Intermediate Hamiltonians for the Hellmann pseudopotential

In the continuum in three dimensions, H = −½∇² + V(r) in atomic units, with V(r) = −1/r + 5e^(−2r)/r. Bound the lowest level E with ℓ = 0 and with ℓ = 1, by splitting off a solvable Coulomb Hamiltonian H₀ and projecting the rest on N functions. Errors, in brackets, are relative to the binding energy.

Bounds are rounded outwards (lower ones down, upper ones up), and the Sturmians' κ and Z in the safe direction. Errors come from the printed numbers.

Write H = H₀ + W with W > 0. By Cauchy–Schwarz, W ≥ Σ|i⟩(B⁻¹)ᵢⱼ⟨j| for any N functions, where Bᵢⱼ = ⟨i|1/W|j⟩. Bazley takes H₀'s lowest eigenstates, so the levels are bounded below by those of an N×N matrix, but capped at the first level of H₀ that is left out. Ritz's upper bound uses ⟨i|W|j⟩ in place of B⁻¹. Integrals and eigenvalues are enclosed in interval arithmetic, and errors are measured from the middle of a validated node count's interval. The tables give that matrix's lowest eigenvalue, the cap, and the resulting bounds.

For ℓ = 0, −0.2187719 < E < −0.2187718, and the next level is between −0.07960 and −0.07959. The base potential −1.05/r leaves W = 0.05/r + 5e^(−2r)/r. H₀'s levels begin −0.55125, −441/3200 and −49/800, and its first two reduced radial functions are r e^(−21r/20) and (1 − 21r/40)r e^(−21r/40). In the first, ⟨1/W⟩ ≈ 10.0681, whose inverse 0.0993236 replaces ⟨W⟩ = 961401/672400 ≈ 1.42981. For N = 2, with normalized functions, B ≈ [[10.0681, −12.1652], [−12.1652, 112.014]] and B⁻¹ ≈ [[0.114326, 0.0124163], [0.0124163, 0.0102759]].
N | matrix's lowest | cap | lower | Ritz | lower, next level
1 | −0.4519 | −441/3200 | −0.452 (107%) | 0.88 (502%) | −0.1379 (73%)
2 | −0.4374 | −49/800 | −0.438 (100%) | −0.176 (20%) | −0.1271 (60%)
3 | −0.43302 | −441/12800 | −0.434 (98%) | −0.180 (18%) | −0.1262 (59%)
4 | −0.4311 | −0.02205 | −0.432 (97%) | −0.181 (17%) | −0.1258 (58%)
6 | −0.4296 | −9/800 | −0.430 (97%) | −0.182 (17%) | −0.1255 (58%)

The deeper base −4.6/r, tuned for N = 6, has the levels −10.58, −2.645 and −529/450. In its lowest state, ⟨1/W⟩ ≈ 0.0566809, whose inverse 17.6426 replaces ⟨W⟩ = 628751/19600 ≈ 32.0791. For N = 2, with normalized functions, B ≈ [[0.0566809, −0.0301961], [−0.0301961, 0.330393]] and B⁻¹ ≈ [[18.5456, 1.69497], [1.69497, 3.18161]].
N | matrix's lowest | cap | lower | Ritz | lower, next level
1 | 7.063 | −2.645 | −2.65 (1110%) | 21.5 (9930%) | −2.65 (3230%)
2 | 0.1682 | −529/450 | −1.176 (438%) | 0.558 (355%) | −1.18 (1380%)
3 | −0.2031 | −0.66125 | −0.662 (203%) | −0.191 (13%) | −0.662 (732%)
4 | −0.219015 | −0.4232 | −0.424 (94%) | −0.21787 (0.41%) | −0.424 (433%)
6 | −0.219149 | −529/2450 | −0.21915 (0.17%) | −0.21831 (0.21%) | −0.216 (171%)
The cap sets the lower bound on E at N = 1, 2, 3 and 4.

Bound Coulomb states are not complete, but the Sturmians Sₙ, which are r e^(−κr) times Laguerre polynomials orthonormal in the weight 1/r, are. With a base −Z/r, they make H₀ + ½κ² diagonal, with entries κ(n + 1) − Z for n = 0, 1, …. Projecting W on Sₙ/r then proves E ≥ −½κ² if that diagonal plus B⁻¹ is positive, and no omitted entry is negative. Any Z ≥ 1 keeps W positive, and Z is taken about as large as the omitted entries allow. The Ritz column uses its own κ, at which −½κ² is its result. For N = 1, κ = 0.6694 and Z = 1.33 give the entries −0.6606 and 0.0088, and B⁻¹ ≈ 0.660764 lifts the first to 0.00016. For N = 2, κ = 0.66215 and Z = 1.98 give the entries −1.31785, −0.6557 and 0.00645. Then B ≈ [[0.69068294, −0.22223052], [−0.22223052, 0.80016713]], and the sum [[0.2720691, 0.4415684], [0.4415684, 0.7166758]] has determinant 2.7×10⁻⁶.
N | κ | Z | lower | Sturmian Ritz | time
1 | 0.6694 | 1.33 | −0.2241 (2.4%) | −0.113 (48%) | 60 ms
2 | 0.66215 | 1.98 | −0.21923 (0.21%) | −0.2164 (1.1%) | 0.2 s
3 | 0.66183 | 2.6 | −0.21901 (0.11%) | −0.21836 (0.19%) | 0.3 s
4 | 0.66165 | 3.3 | −0.21890 (0.059%) | −0.21836 (0.19%) | 0.4 s
6 | 0.661503 | 4.6 | −0.218794 (0.010%) | −0.21859 (0.083%) | 0.7 s
From below, three Sturmians beat the best result with six bound states.

For ℓ = 1, −0.11562978 < E < −0.11562977, and the next level is between −0.05246 and −0.05245. With the base −1.05/r, H₀'s levels begin −441/3200, −49/800 and −441/12800, and its first two reduced radial functions are r²e^(−21r/40) and (1 − 7r/40)r²e^(−7r/20). In the first, ⟨1/W⟩ ≈ 89.3738, whose inverse 0.0111890 replaces ⟨W⟩ ≈ 0.0315606. For N = 2, with normalized functions, B ≈ [[89.3738, −36.6300], [−36.6300, 236.603]] and B⁻¹ ≈ [[0.0119470, 0.00184959], [0.00184959, 0.00451284]].
N | matrix's lowest | cap | lower | Ritz | lower, next level
1 | −0.1266 | −49/800 | −0.127 (9.8%) | −0.1062 (8.2%) | −0.0613 (17%)
2 | −0.1259 | −441/12800 | −0.126 (9.0%) | −0.1093 (5.5%) | −0.0567 (8.1%)
3 | −0.1257 | −0.02205 | −0.126 (9.0%) | −0.1100 (4.9%) | −0.0564 (7.5%)
4 | −0.12557 | −49/3200 | −0.1256 (8.6%) | −0.1102 (4.7%) | −0.0563 (7.3%)
6 | −0.12547 | −441/51200 | −0.1255 (8.5%) | −0.1105 (4.4%) | −0.0563 (7.3%)

The deeper base −3.8/r, tuned for N = 6, has the levels −1.805, −361/450 and −0.45125. In its lowest state, ⟨1/W⟩ ≈ 0.417706, whose inverse 2.39403 replaces ⟨W⟩ = 250039221/70728100 ≈ 3.53522. For N = 2, with normalized functions, B ≈ [[0.4177062, −0.1808383], [−0.1808383, 1.163322]] and B⁻¹ ≈ [[2.56677, 0.399004], [0.399004, 0.921632]].
N | matrix's lowest | cap | lower | Ritz | lower, next level
1 | 0.5890 | −361/450 | −0.803 (594%) | 1.74 (1600%) | −0.803 (1430%)
2 | −0.0716 | −0.45125 | −0.452 (291%) | −0.044 (62%) | −0.452 (762%)
3 | −0.11398 | −0.2888 | −0.289 (150%) | −0.1126 (2.6%) | −0.289 (451%)
4 | −0.1156545 | −361/1800 | −0.201 (74%) | −0.115555 (0.065%) | −0.201 (283%)
6 | −0.1156644 | −361/3200 | −0.115665 (0.030%) | −0.115584 (0.040%) | −0.1129 (115%)
The cap sets the lower bound on E at N = 1, 2, 3 and 4.

With Sturmians, the entries are κ(n + 2) − Z. For N = 1, κ = 0.4838 and Z = 1.45 give the entries −0.4824 and 0.0014, and B⁻¹ ≈ 0.482591 lifts the first to 0.00019. For N = 2, κ = 0.48175 and Z = 1.92 give the entries −0.9565, −0.47475 and 0.007. Then B ≈ [[1.0426459, −0.055644405], [−0.055644405, 1.0122453]], and the sum [[0.0054204, 0.052878], [0.052878, 0.51606]] has determinant 1.2×10⁻⁶.
N | κ | Z | lower | Sturmian Ritz | time
1 | 0.4838 | 1.45 | −0.1171 (1.3%) | −0.1120 (3.1%) | 60 ms
2 | 0.48175 | 1.92 | −0.11605 (0.36%) | −0.1140 (1.4%) | 0.2 s
3 | 0.48118 | 2.4 | −0.11577 (0.12%) | −0.11491 (0.62%) | 0.2 s
4 | 0.48102 | 2.8 | −0.115691 (0.053%) | −0.11532 (0.27%) | 0.4 s
6 | 0.480906 | 3.8 | −0.1156353 (0.0048%) | −0.115574 (0.048%) | 0.6 s
From below, six Sturmians beat the best result with six bound states.